Three polarized electrons on a sphere around a monopole

Three polarized electrons move on a continuous sphere of radius R = 0.5 bohr, pierced evenly by nine flux quanta (all Landau levels, no Zeeman term). In units of R and ħ²/mR², and with kinetic momenta π, H = Σ½πᵢ² + ΣV over three pairs, with V = 0.5/r along the chord r. E is the lowest level with L = 3/2.

Bounds are rounded outwards (lower ones down, upper ones up). Gaps come from the printed numbers.

Shells l = 9/2, 11/2, 13/2, 15/2, … have energies 2.25, 7.75, 14.25, 21.75, … This symmetry first occurs in the configuration (9/2)³, and has 1, 2, 2, 2, 1, 4, 2, … multiplets at kinetic energies 6.75, 12.25, 17.75, 18.75, 23.25, 24.25, 26.25, … So r ≤ 2 gives E ≥ 6.75 + 3 × 0.25 = 7.5.

In Legendre polynomials 1/r = ΣPₖ and r = 4/3 − (4/5)P₁ − (4/21)P₂ − (4/45)P₃ − (4/77)P₄ − … By exchange symmetry and angular momentum J, that state and the first of some other symmetries have these numbers of pairs.
pair | J | ⟨1/r⟩ = ⟨P₀⟩ + ⟨P₁⟩ + … | ⟨r⟩ | L = 3/2 | L = 5/2 | L = 7/2 | L = 11/2
(9/2)², antisymmetric | 2 | 1 − 87/121 + 43/121 − 161/1573 + 3/1573 + … = 1932/3553 | 1.8495 | 0 | 5/6 | 52/33 | 17/33
(9/2)², antisymmetric | 4 | 1 − 59/121 + 1/121 + 2429/20449 − 1051/20449 + … ≈ 0.59232 | 1.7138 | 24/11 | 13/22 | 60/143 | 170/143
(9/2)², antisymmetric | 6 | 1 − 15/121 − 32/121 + 1120/20449 + 984/20449 + … ≈ 0.70436 | 1.4758 | 9/11 | 52/33 | 1/165 | 56/165
(9/2)², antisymmetric | 8 | 1 + 45/121 − 12/121 − 2940/20449 − 1116/20449 + … ≈ 1.0634 | 1.0707 | 0 | 0 | 714/715 | 684/715
For L = 3/2, first order is 6.75 + 0.5 × (1.2923 + 0.5763), so E ≤ 7.685. Bazley's V ≥ Π(ΠV⁻¹Π)⁻¹Π, with Π projecting on this configuration, puts 1/⟨r⟩ for ⟨1/r⟩, giving 6.75 + 0.5 × (1.2731 + 0.5544) ≈ 7.664. The untouched levels start at 12.25, so E ≥ 7.663.

Projecting V + c on all products under a kinetic cut leaves the others above cut − 3c. For example 1/(V + 14.8) ≈ 0.0654 − 0.00192P₁ − 0.00177P₂ − 0.00165P₃ − … Against Rayleigh–Ritz there, relative to the Coulomb shift 0.934:
cut | multiplets | c | lower | upper | gap | time
18.75 | 5 | 3.6 | 7.68371 | 7.68394 | 0.025% | 30 ms
26.25 | 12 | 6.1 | 7.683843 | 7.683891 | 0.0051% | 0.10 s
38.25 | 27 | 10.1 | 7.683869 | 7.683884 | 0.0016% | 0.26 s
52.25 | 56 | 14.8 | 7.683877 | 7.683881 | 0.00043% | 1.9 s
At the last cut c = 0 would give 7.683821. Altogether 7.683877 ≤ E ≤ 7.683881. In the trial state's main configurations, the projected (and trial) state has weight 1.000 (1.000) in (9/2)³, and its pairs average P₁ ≈ −0.389 (−0.389), P₂ ≈ −0.067 (−0.067) and P₃ ≈ 0.103 (0.103).

The same method encloses those other symmetries' lowest levels.
symmetry | first in | first order | lowest level | against E
L = 5/2 | (9/2)³ | 6.75 + 0.5 × (0.4531 + 0.3500 + 1.1099) ≈ 7.707 | [7.70581, 7.70583] | 0.021929 to 0.021953 above
L = 7/2 | (9/2)³ | 6.75 + 0.5 × (0.8568 + 0.2485 + 0.0043 + 1.0619) ≈ 7.836 | [7.82946, 7.83005] | 0.145579 to 0.146173 above
L = 11/2 | (9/2)³ | 6.75 + 0.5 × (0.2801 + 0.7042 + 0.2391 + 1.0173) ≈ 7.870 | [7.86378, 7.86432] | 0.179899 to 0.180443 above